Three Coulomb attractions of strengths 1, 3 and 1 between masses 1, 4 and 6

In the 3D continuum (ħ = 1), three particles with masses 1, 4 and 6 have
H = p₁²/2 + p₂²/8 + p₃²/12 − 1/r₁₂ − 3/r₁₃ − 1/r₂₃.
E is the bottom of the spectrum at zero total momentum.

Final and intermediate bounds are rounded outwards (lower ones down, upper ones up), with their coefficients rounded in the safe direction and the minima after the result to the nearest. Gaps come from the printed bounds.

1. Pairs. If the momentum k is conjugate to a separation r, then ak² − g/r is a hydrogen atom, so at least −g²/(4a). A sum of such terms is at least the sum of their minima. If each particle splits its kinetic energy equally among its pairs, they get a = 5/16, 7/24, 5/48, and E ≥ −(1/(5/16) + 9/(7/24) + 1/(5/48))/4 = −382/35 ≥ −10.915.

2. Pairs at zero total momentum. Each of these momenta is conjugate to its pair's separation, and is squared using p₁ + p₂ + p₃ = 0:
k₁₂ = 0.57p₁ − 0.43p₂, k₁₂² = 0.57p₁² + 0.43p₂² − 0.2451p₃²
k₁₃ = 0.8p₁ − p₃/5, k₁₃² = 0.8p₁² − 0.16p₂² + p₃²/5
k₂₃ = 0.8p₂ − p₃/5, k₂₃² = −0.16p₁² + 0.8p₂² + p₃²/5
The kinetic energy is at least 0.201k₁₂² + 0.511k₁₃² + 0.15k₂₃², term by term:
p₁²: 0.57·0.201 + 0.8·0.511 − 0.16·0.15 ≤ 1/2
p₂²: 0.43·0.201 − 0.16·0.511 + 0.8·0.15 ≤ 1/8
p₃²: −0.2451·0.201 + 0.2·0.511 + 0.2·0.15 ≤ 1/12
So E ≥ −(1/0.201 + 9/0.511 + 1/0.15)/4 ≥ −7.314.

3. Local energy. The positive ψ = exp(−0.8r₁₂ − 18r₁₃/7 − 2.4r₂₃) cancels every 1/r, and by Barta's inequality E is at least the least value of
Hψ/ψ = −0.4 − 27/7 − 1.2 − (72/35)·cos θ₁ − 0.48·cos θ₂ − (36/35)·cos θ₃,
where θᵢ is the triangle's angle at i. With unit vectors eᵢ along the opposite sides, taken round the triangle, Σ wᵢ cos θᵢ = w₁w₂w₃(Σ 1/wᵢ² − |Σ eᵢ/wᵢ|²)/2. Here that vector's length is at least 25/12 − 35/72 − 35/36 ≥ 0, so the cosine terms are largest on a line with particle 2 in the middle, where they give 72/35 + 36/35 − 0.48 = 456/175. So E ≥ −8.063.

4. A trial state. Any state's mean energy bounds E from above. Put r₁₂ = x + y, r₁₃ = x + z, r₂₃ = y + z, with volume r₁₂r₁₃r₂₃ dx dy dz. For the weight exp(−αx − βy − γz), let Π = αβγ. In units of 1/Π³, the overlap (the integral of 1) is 2(α + β + γ)(αβ + αγ + βγ) − 4Π, and the integral of 1/r₁₂ is 2α²β² + (α + β + γ)Π. By parts, ψ = e^(−F) has ⟨p²⟩ = ⟨∇²F⟩/2. Take ψ = exp(−r₁₂ − 5r₁₃/2 − 3r₂₃).
ψ² has (α, β, γ) = (7, 8, 11), Π = 616 and overlap 2·26·221 − 4·616 = 9028. 1/r₁₂ gives 2·56² + 16016 = 22288, 1/r₁₃ gives 2·77² + 16016 = 27874 and 1/r₂₃ gives 2·88² + 16016 = 31504.
Then p₁² gives 22288 + (5/2)·27874 = 91973, p₂² gives 22288 + 3·31504 = 116800 and p₃² gives (5/2)·27874 + 3·31504 = 164197. The kinetic energy is (1/2)·91973 + (1/8)·116800 + (1/12)·164197 = 891235/12 and the net attraction is 22288 + 3·27874 + 31504 = 137414.
Multiplying the exponents by λ gives ⟨H⟩ ≤ 8.2266λ² − 15.220λ. At λ ≈ 0.9250, E ≤ −15.220²/(4·8.2266) ≤ −7.039.

Result: −7.314 ≤ E ≤ −7.039. Relative to the trial state's total binding, 7.039, the gaps are 55.1% (equal shares), 3.9% (tuned shares) and 14.5% (local energy). A large basis gives −7.059 (uncertified), 0.255 above the lower bound and 0.02 below the upper.

In the trial state at λ = 0.9250, ⟨p₁²⟩ ≈ 8.7167, ⟨p₂²⟩ ≈ 11.070 and ⟨p₃²⟩ ≈ 15.562. The pair terms of step 2 then average:
12: 0.201·5.9144 − 2.2836 ≈ −1.095, against the minimum −1.244
13: 0.511·8.3146 − 3·2.8559 ≈ −4.319, against the minimum −4.403
23: 0.15·10.574 − 3.2279 ≈ −1.642, against the minimum −1.667

Second case. Three particles with masses 1, 4 and 6 have
H = p₁²/2 + p₂²/8 + p₃²/12 − 1/r₁₂ − 4/r₁₃ − 1/r₂₃.

1. Pairs. If each particle splits its kinetic energy equally among its pairs, they get a = 5/16, 7/24, 5/48, and E ≥ −(1/(5/16) + 16/(7/24) + 1/(5/48))/4 = −592/35 ≥ −16.915.

2. Pairs at zero total momentum.
k₁₂ = p₁/2 − p₂/2, k₁₂² = p₁²/2 + p₂²/2 − p₃²/4
k₁₃ = 0.8p₁ − p₃/5, k₁₃² = 0.8p₁² − 0.16p₂² + p₃²/5
k₂₃ = 5p₂/6 − p₃/6, k₂₃² = −5p₁²/36 + 5p₂²/6 + p₃²/6
The kinetic energy is at least 0.186k₁₂² + 0.532k₁₃² + 0.14k₂₃², term by term:
p₁²: (1/2)·0.186 + 0.8·0.532 − (5/36)·0.14 ≤ 1/2
p₂²: (1/2)·0.186 − 0.16·0.532 + (5/6)·0.14 ≤ 1/8
p₃²: −(1/4)·0.186 + 0.2·0.532 + (1/6)·0.14 ≤ 1/12
So E ≥ −(1/0.186 + 16/0.532 + 1/0.14)/4 ≥ −10.649.

3. Local energy. The positive ψ = exp(−0.8r₁₂ − 24r₁₃/7 − 2.4r₂₃) cancels every 1/r, and by Barta's inequality E is at least the least value of
Hψ/ψ = −0.4 − 48/7 − 1.2 − (96/35)·cos θ₁ − 0.48·cos θ₂ − (48/35)·cos θ₃,
where θᵢ is the triangle's angle at i. With unit vectors eᵢ along the opposite sides, taken round the triangle, Σ wᵢ cos θᵢ = w₁w₂w₃(Σ 1/wᵢ² − |Σ eᵢ/wᵢ|²)/2. Here that vector's length is at least 25/12 − 35/96 − 35/48 ≥ 0, so the cosine terms are largest on a line with particle 2 in the middle, where they give 96/35 + 48/35 − 0.48 = 636/175. So E ≥ −12.092.

4. A trial state. Take ψ = exp(−r₁₂ − 4r₁₃ − 7r₂₃/2).
ψ² has (α, β, γ) = (10, 9, 15), Π = 1350 and overlap 2·34·375 − 4·1350 = 20100. 1/r₁₂ gives 2·90² + 45900 = 62100, 1/r₁₃ gives 2·150² + 45900 = 90900 and 1/r₂₃ gives 2·135² + 45900 = 82350.
Then p₁² gives 62100 + 4·90900 = 425700, p₂² gives 62100 + (7/2)·82350 = 350325 and p₃² gives 4·90900 + (7/2)·82350 = 651825. The kinetic energy is (1/2)·425700 + (1/8)·350325 + (1/12)·651825 = 2487675/8 and the net attraction is 62100 + 4·90900 + 82350 = 508050.
Multiplying the exponents by λ gives ⟨H⟩ ≤ 15.4707λ² − 25.2761λ. At λ ≈ 0.8169, E ≤ −25.2761²/(4·15.4707) ≤ −10.324.

Result: −10.649 ≤ E ≤ −10.324. Relative to the trial state's total binding, 10.324, the gaps are 63.8% (equal shares), 3.1% (tuned shares) and 17.1% (local energy). A large basis gives −10.345 (uncertified).

In the trial state at λ = 0.8169, ⟨p₁²⟩ ≈ 14.1334, ⟨p₂²⟩ ≈ 11.6309 and ⟨p₃²⟩ ≈ 21.6408. The pair terms of step 2 then average:
12: 0.186·7.47195 − 2.52386 ≈ −1.134, against the minimum −1.344
13: 0.532·13.7739 − 4·3.69434 ≈ −7.450, against the minimum −7.519
23: 0.14·11.3362 − 3.34685 ≈ −1.760, against the minimum −1.786